Two bosons on a ring with a barrier

Two bosons (ħ = m = 1) move in the continuum on a ring of circumference 8, with −4 ≤ x ≤ 4, in the potential v(x) = 0.5χ[−0.5, 0.5], where χ is 1 on its interval and 0 elsewhere. They have the Rydberg-dressed repulsion w(r) = 2/[1 + (r/2)⁶] along the chord r = (8/π)|sin(πΔx/8)|. E is the lowest level without flux. What does a flux Φ of half a quantum do?

Bounds, including those on w and one-particle levels, are rounded outwards (lower ones down, upper ones up). Tabulated gaps come from the printed numbers.

The lowest one-particle levels are:
Φ | orbital | free wavenumber | energy to first order in v | certified at least
0 | 1 | 0 | 0 + 0.063 | 0.039
0 | 2, 3 | ±(1/4)π | 0.308 + 0.063 ± 0.056 | 0.314, 0.423
0 | 4, 5 | ±(1/2)π | 1.234 + 0.063 ± 0.040 | 1.255, 1.345
½ | 1, 2 | ±(1/8)π | 0.077 + 0.062 ± 0.061 | 0.078, 0.172
Dropping w gives E ≥ 2 × 0.039 = 0.078, and w ≥ w(8/π) ≥ 0.380 raises that to 0.458.

A preliminary trial state gives E ≤ 0.92. Bazley's inequality w ≥ P[P(w + c)⁻¹P]⁻¹P − c holds for any projection P and shift c > 0. If P keeps the orbital products with energy under the cutoff 0.92 + c, all others stay at or above 0.92, and a finite matrix gives the bound. For the orbitals (1,1) alone, ⟨w⟩ ≈ 1.320 would become 1/0.6432 − 0.5 ≈ 1.055 at c = 0.5. The cutoff 1.42 keeps eight states and gives 0.900. The final trial state's main configurations in the first eight orbitals have these uncertified weights.
orbitals | energy | in that matrix's lowest state | in the final trial state
(1,1) | 2 × 0.039 = 0.078 | 0.6154 | 0.6225
(2,2) | 2 × 0.314 = 0.628 | 0.2301 | 0.2218
(3,3) | 2 × 0.423 = 0.846 | 0.0800 | 0.0744
(1,3) | 0.039 + 0.423 = 0.462 | 0.0734 | 0.0718
(4,4) | 2 × 1.255 = 2.510 | left out | 0.0041
(5,5) | 2 × 1.345 = 2.690 | left out | 0.0030
(3,5) | 0.423 + 1.345 = 1.768 | left out | 0.0014
all others | – | 0.0011 | 0.0010

Rayleigh–Ritz gives upper bounds, and gaps are relative to w's effect, 0.838.
c | cutoff | states | lower | upper | gap | time
0.5 | 1.42 | 8 | 0.900 | 0.940 | 4.8% | 30 ms
3 | 3.92 | 21 | 0.91558 | 0.91574 | 0.019% | 30 ms
10 | 10.92 | 59 | 0.9156573 | 0.9156630 | 0.00068% | 30 ms
So 0.9156573 ≤ E ≤ 0.9156630. Even without w, the enclosures of the orbital energies would leave a gap of 2.0×10⁻⁶. The trial state has ⟨w⟩ ≈ 0.608 and largest natural occupations 1.354, 0.444, 0.188, 0.008.

The same method encloses the other state.
state | bound without w | main orbitals and weight | lower | upper | minus E
lowest level at Φ = ½ | 0.156 | (1,1), 38% | 1.0090809 | 1.0090852 | [0.0934179, 0.0934279]
The flux raises the ground state by between 0.0934179 and 0.0934279.

Other repulsions give:
w | ground state at Φ = 0 | at Φ = ½ | shift
0.2/[1 + (r/2)⁶] | [0.20449, 0.20450] | [0.29698, 0.29699] | [0.09248, 0.09250]
0.5/[1 + (r/2)⁶] | [0.36556, 0.36557] | [0.46839, 0.46840] | [0.10282, 0.10284]
1/[1 + (r/2)⁶] | [0.58050, 0.58051] | [0.68128, 0.68129] | [0.10077, 0.10079]
3/[1 + (r/2)⁶] | [1.20411, 1.20412] | [1.29421, 1.29422] | [0.09009, 0.09011]